Shooting with a truncated series for a quadratic-plus-quartic potential in two dimensions

(a) A particle in two dimensions has H = −∇² + V with V = r⁴/20 + 2r² (ħ²/2m = 1). E₀ is its lowest energy. Enclose E₀ with a few terms of a Taylor series.
(b) E₀ is its lowest energy with angular momentum ℓ = 1. The rest is as in (a).
(c) E₀ is its lowest energy with angular momentum ℓ = 3. The rest is as in (a).

Bounds are rounded outwards (lower ones down, upper ones up). Gaps and percentages come from the rounded numbers as printed.

(a) The ground state has no node, so work among radial states. Here ∇²ψ = ψ″ + ψ′/r, with weight r.

Solve (H − E)Pφ = 0 by a series P = Σcₙrⁿ with c₀ = 1, and cut it off, leaving (H − E)Pφ = Rφ. If P > 0 and R ≥ 0, Barta's inequality gives E₀ ≥ E. If R ≤ 0 up to a first zero of P, then Pφ cut off there is a trial state, and E₀ ≤ E.

With E = 14/5 and φ = e^(−r²/2), n²cₙ = (2n − 24/5)cₙ₋₂ + cₙ₋₄ + (1/20)cₙ₋₆. So c₂ = (−4/5)/4 = −1/5 and c₄ = (−16/25 + 1)/16 = 9/400. Stopping there,
  P = 9r⁴/400 − r²/5 + 1 = (9/400)(r² − 40/9)² + 5/9 > 0
  R = 9r⁸/8000 + r⁶/80 + 3r⁴/250 ≥ 0
so E₀ ≥ 14/5 = 2.8.

With E = 3 and φ = e^(−3r²/4), n²cₙ = (3n − 6)cₙ₋₂ − (1/4)cₙ₋₄ + (1/20)cₙ₋₆. So c₂ = 0/4 = 0 and c₄ = (−1/4)/16 = −1/64. Stopping there,
  P(4) = 1 − 4 < 0
  −R = r⁸/1280 − r⁶/256 + 11r⁴/80 = (1/1280)r⁴(r² − 5/2)² + 679r⁴/5120 ≥ 0 up to r = 4
so E₀ ≤ 3.

So 2.800 ≤ E₀ ≤ 3.000, a gap of 7.0% of the zero-point energy. Numerically (uncertified) E₀ ≈ 2.8766. On the same scale the lower bound misses it by 2.7%, and the upper by 4.3%.

(b) Writing ψ = re^(iθ)f(r) makes f a radial function in 4 dimensions, with ∇²f = f″ + 3f′/r and weight r³.

With E = 17/3 and φ = e^(−3r²/4), n(n + 2)cₙ = (3n − 17/3)cₙ₋₂ − (1/4)cₙ₋₄ + (1/20)cₙ₋₆. So c₂ = (1/3)/8 = 1/24 and c₄ = (19/72 − 1/4)/24 = 1/1728. Stopping there,
  P = r⁴/1728 + r²/24 + 1 > 0
  R = r⁸/34560 + 67r⁶/34560 + 1211r⁴/25920 ≥ 0
so E₀ ≥ 17/3 > 5.66.

With E = 6 and φ = e^(−3r²/4), n(n + 2)cₙ = (3n − 6)cₙ₋₂ − (1/4)cₙ₋₄ + (1/20)cₙ₋₆. So c₂ = 0/8 = 0 and c₄ = (−1/4)/24 = −1/96. Stopping there,
  P(4) = 1 − 8/3 < 0
  −R = r⁸/1920 − r⁶/384 + 3r⁴/40 = (1/1920)r⁴(r² − 5/2)² + 551r⁴/7680 ≥ 0 up to r = 4
so E₀ ≤ 6.

So 5.66 ≤ E₀ ≤ 6.00, a gap of 5.9% of the height above the bottom of the well. Numerically (uncertified) E₀ ≈ 5.799. On the same scale the lower bound misses it by 2.4%, and the upper by 3.5%.

(c) Writing ψ = r³e^(3iθ)f(r) makes f a radial function in 8 dimensions, with ∇²f = f″ + 7f′/r and weight r⁷.

With E = 34/3 and φ = e^(−3r²/4), n(n + 6)cₙ = (3n − 16/3)cₙ₋₂ − (1/4)cₙ₋₄ + (1/20)cₙ₋₆. So c₂ = (2/3)/16 = 1/24 and c₄ = (5/18 − 1/4)/40 = 1/1440. Stopping there,
  P = r⁴/1440 + r²/24 + 1 > 0
  R = r⁸/28800 + 11r⁶/5760 + 209r⁴/4320 ≥ 0
so E₀ ≥ 34/3 > 11.33.

With E = 12 and φ = e^(−3r²/4), n(n + 6)cₙ = (3n − 6)cₙ₋₂ − (1/4)cₙ₋₄ + (1/20)cₙ₋₆. So c₂ = 0/16 = 0 and c₄ = (−1/4)/40 = −1/160. Stopping there,
  P(5) = 1 − 125/32 < 0
  −R = r⁸/3200 − r⁶/640 + r⁴/40 = (1/3200)r⁴(r² − 5/2)² + 59r⁴/2560 ≥ 0 up to r = 5
so E₀ ≤ 12.

So 11.33 ≤ E₀ ≤ 12.00, a gap of 5.7% of the height above the bottom of the well. Numerically (uncertified) E₀ ≈ 11.774. On the same scale the lower bound misses it by 3.8%, and the upper by 1.9%.